The Ising ferromagnet in a field on the stacked checkerboard lattice, from its Lee–Yang zeros

The infinite stacked checkerboard lattice has sites A and B in each cell (r₁,r₂,r₃). The bonds are A–A(1,0,0), A–A(0,0,1), A–B, A–B(1,0,0), A–B(0,−1,0), A–B(1,−1,0), B–B(0,1,0), B–B(0,0,1) and their translates, where a bare letter means cell 0. Relative to all spins up, each bond of unlike spins has weight u = e^(−2βJ) = 3/4, and each down spin z = e^(−2βh) = 1/2. Bound p = lim (ln Z)/N per site.

Bounds, including that on the zeros' angle, are rounded outwards (lower ones down, upper ones up). Gaps come from the printed numbers.

By Lee and Yang all zeros lie at z = e^(iθ), so p is the mean of g(x) = ½ ln(1/4 + (1/2)x) over x = 2 − 2cos θ in [0, 4], and g's derivatives alternate in sign. The cluster expansion p = Σ bₖzᵏ gives cₖ = ⟨cos kθ⟩ = −k bₖ, and then ⟨x⟩ = 2 − 2c₁, ⟨x²⟩ = 6 − 8c₁ + 2c₂, and so on.

A cell has two sites of coordination 8, eight bonds, four triangles and ten four-rings. Expanding the density of down spins on Weitz's tree of self-avoiding walks gives:
b₁ = u⁸, so c₁ ≈ −0.1001
b₂ = 4u¹⁴ − (9/2)u¹⁶, so c₂ ≈ −0.05234
b₃ = 2u¹⁸ + 22u²⁰ − 58u²² + (103/3)u²⁴, so c₃ ≈ −0.03609
b₄ = (1/2)u²⁰ + (67/2)u²⁴ + 96u²⁶ − (1221/2)u²⁸ + 808u³⁰ − (1311/4)u³², so c₄ ≈ −0.02773
b₅ = 10u²⁶ + 13u²⁸ + 370u³⁰ − 153u³² − 5280u³⁴ + 12941u³⁶ − 11444u³⁸ + (17716/5)u⁴⁰, so c₅ ≈ −0.02240
b₆ = 16u³⁰ + 141u³² + 212u³⁴ + 3015u³⁶ − 10966u³⁸ − 31375u⁴⁰ + (492160/3)u⁴² − 249031u⁴⁴ + 165406u⁴⁶ − (82943/2)u⁴⁸, so c₆ ≈ −0.01897

For k = 0, 1, …, the moments mₖ = ⟨xᵏ⟩ begin 1, 72097/32768, then about 6.69622, 22.4475, 78.8036, 284.224. The means of (4 − x)xᵏ begin 58975/32768, then about 2.10468, 4.33740, 10.9863, 30.9901. These means, and the rules and series below, use the unrounded cₖ.

A Gauss, Radau or Lobatto rule replaces the spectrum by a few weighted nodes with the same moments up to order K, fixing none, one or both ends of x's range as nodes. The others are the roots of a polynomial that is orthogonal under the weight which vanishes at those ends. The rule integrates a Hermite interpolant of g, whose remainder has one sign, so rules with a node at 0 give lower bounds and the others upper bounds.
K = 1: Lobatto gives 0.4499 g(0) + 0.5501 g(4) ≈ −0.312 + 0.223, so p ≥ −0.089.
   Gauss gives g(2.200), so p ≤ 0.151.
K = 2: Radau gives 0.27706 g(0) + 0.7229 g(3.043) ≈ −0.1920 + 0.2067, so p ≥ 0.014.
   Radau gives 0.63583 g(1.1694) + 0.3642 g(4) ≈ −0.057 + 0.148, so p ≤ 0.091.
K = 3: Lobatto gives 0.1946 g(0) + 0.5267 g(2.061) + 0.2787 g(4) ≈ −0.135 + 0.065 + 0.113, so p ≥ 0.043.
   Gauss, from the roots of x² − 4.15813x + 2.45261, gives 0.4557 g(0.7116) + 0.5443 g(3.447) ≈ −0.114 + 0.185, so p ≤ 0.071.
K = 4: Radau, from the roots of x² − 5.071x + 5.230, gives 0.1471 g(0) + 0.4091 g(1.441) + 0.4438 g(3.630) ≈ −0.1020 − 0.0061 + 0.1609, so p ≥ 0.052.
   Radau, from the roots of x² − 3.1523x + 1.2763, gives 0.34997 g(0.4771) + 0.42787 g(2.675) + 0.22216 g(4) ≈ −0.125 + 0.099 + 0.090, so p ≤ 0.064.

Gaps are relative to the last row's midpoint, p ≈ 0.0587.
K | p ≥ | p ≤ | gap/p
5 | 0.0563 | 0.0608 | 7.7%
6 | 0.0577 | 0.0597 | 3.4%
These rules and 6 exact moments took 1 s. Up to K = 1 the lower rules don't beat the trivial p ≥ 0. The cluster expansion begins with about 0.05006 + 0.006543 + 0.001504 + 0.0004333 ≈ 0.05854. Over a range of z, until the bounds grow wide, K = 6 gives:
z | p ≥ | p ≤
1/10 | 0.010285 | 0.010286
1/4 | 0.026875 | 0.026892
1/2 | 0.0577 | 0.0597

The magnetization is M = ⟨(3/4)/(1/4 + (1/2)x)⟩. That function's derivatives have the opposite signs, so the K = 6 rules swap sides and give 0.847 ≤ M ≤ 0.874. The lowest node of the upper rule for p, x = 0.258, proves that zeros come within 0.514 radians of z = 1.